A stack of two layers of electrons

Fermions with the Coulomb interaction fill parallel planes, each with density 1/(πr_s²) and a neutralizing background in that plane, with no tunnelling. In Hartree units, we bound the ground-state energy per particle, ε, for d = 0.3, 0.8 and 2.

Layer | Height z | Charge | r_s | Flavours | Principal masses
1 | 0 | −1 | 1 | 1 | 2, 18
2 | d | −1 | 0.6 | 1 | 1, 9

Bounds on ε are rounded outwards (lower ones down, upper ones up). Gaps and the trial's gain come from the printed numbers.

A layer with ν flavours has kinetic energy at least t = 1/(ν m r_s²), and its Fermi sea has the exchange energy −8/(3π√ν r_s), with m the masses' geometric mean and exchange reduced by the ellipse. From above, each layer is independently a sea, a polarized sea or a crystal (a polarized determinant of Gaussians on a triangular lattice). Let x be its share of the particles.

Layer | Share x | t | Exchange | Best state | Kinetic | Potential
1 | 9/34 | 0.167 | −0.789 | sea | 0.167 | −0.789
2 | 25/34 | 0.926 | −1.31 | sea | 0.926 | −1.315
So Σxt = 0.725 and ε ≤ −0.45.

From below (Onsager, Lieb–Narnhofer), smear each charge of layer i, and its background, over a ball of radius Rᵢ, and let zᵢⱼ be the layers' distances. By Newton's theorem that can only lower repulsion. The smeared energy is positive, once the self-energies 3x/(5R) are added. A sheet's potential is −2πn|z|, so unsmearing the backgrounds costs xᵢ⟨|zᵢⱼ + h − h′| − zᵢⱼ⟩/r_s,j² for each ordered pair of layers, h and h′ being heights in their balls. Within a layer that's 18xR/(35r_s²). For hollow shells 3/5 and 18/35 become 1/2 and 2/3.

d = 0.3 | 1 | 2
R | 0.61 | 0.58
R/r_s | 0.61 | 0.97
self-energy | 0.260 | 0.761
own background | 0.083 | 0.609
The overlap 1–2 (0.61 + 0.58 > 0.3) costs 0.136. So ε ≥ 0.725 − 1.021 − 0.692 − 0.136, which certifies −1.13.

d = 0.8 | 1 | 2
R | 0.84 | 0.63
R/r_s | 0.84 | 1.1
self-energy | 0.189 | 0.700
own background | 0.114 | 0.662
The overlap 1–2 (0.84 + 0.63 > 0.8) costs 0.019. So ε ≥ 0.725 − 0.889 − 0.776 − 0.019, which certifies −0.96.

d = 2 | 1 | 2
R | 1.08 | 0.65
R/r_s | 1.1 | 1.1
self-energy | 0.147 | 0.679
own background | 0.147 | 0.683
No two layers' balls overlap. So ε ≥ 0.725 − 0.826 − 0.830, which certifies −0.94.

ε ≥ | d = 0.3 | d = 0.8 | d = 2
equal shells | −1.21 (R = 0.47) | −1.05 (R = 0.54) | −1.03 (R = 0.57)
unequal shells | −1.21 | −1.03 | −1.00
unequal balls | −1.13 | −0.96 | −0.94
best gap/1.18, the trial's gain over Σxt | 58% | 43% | 42%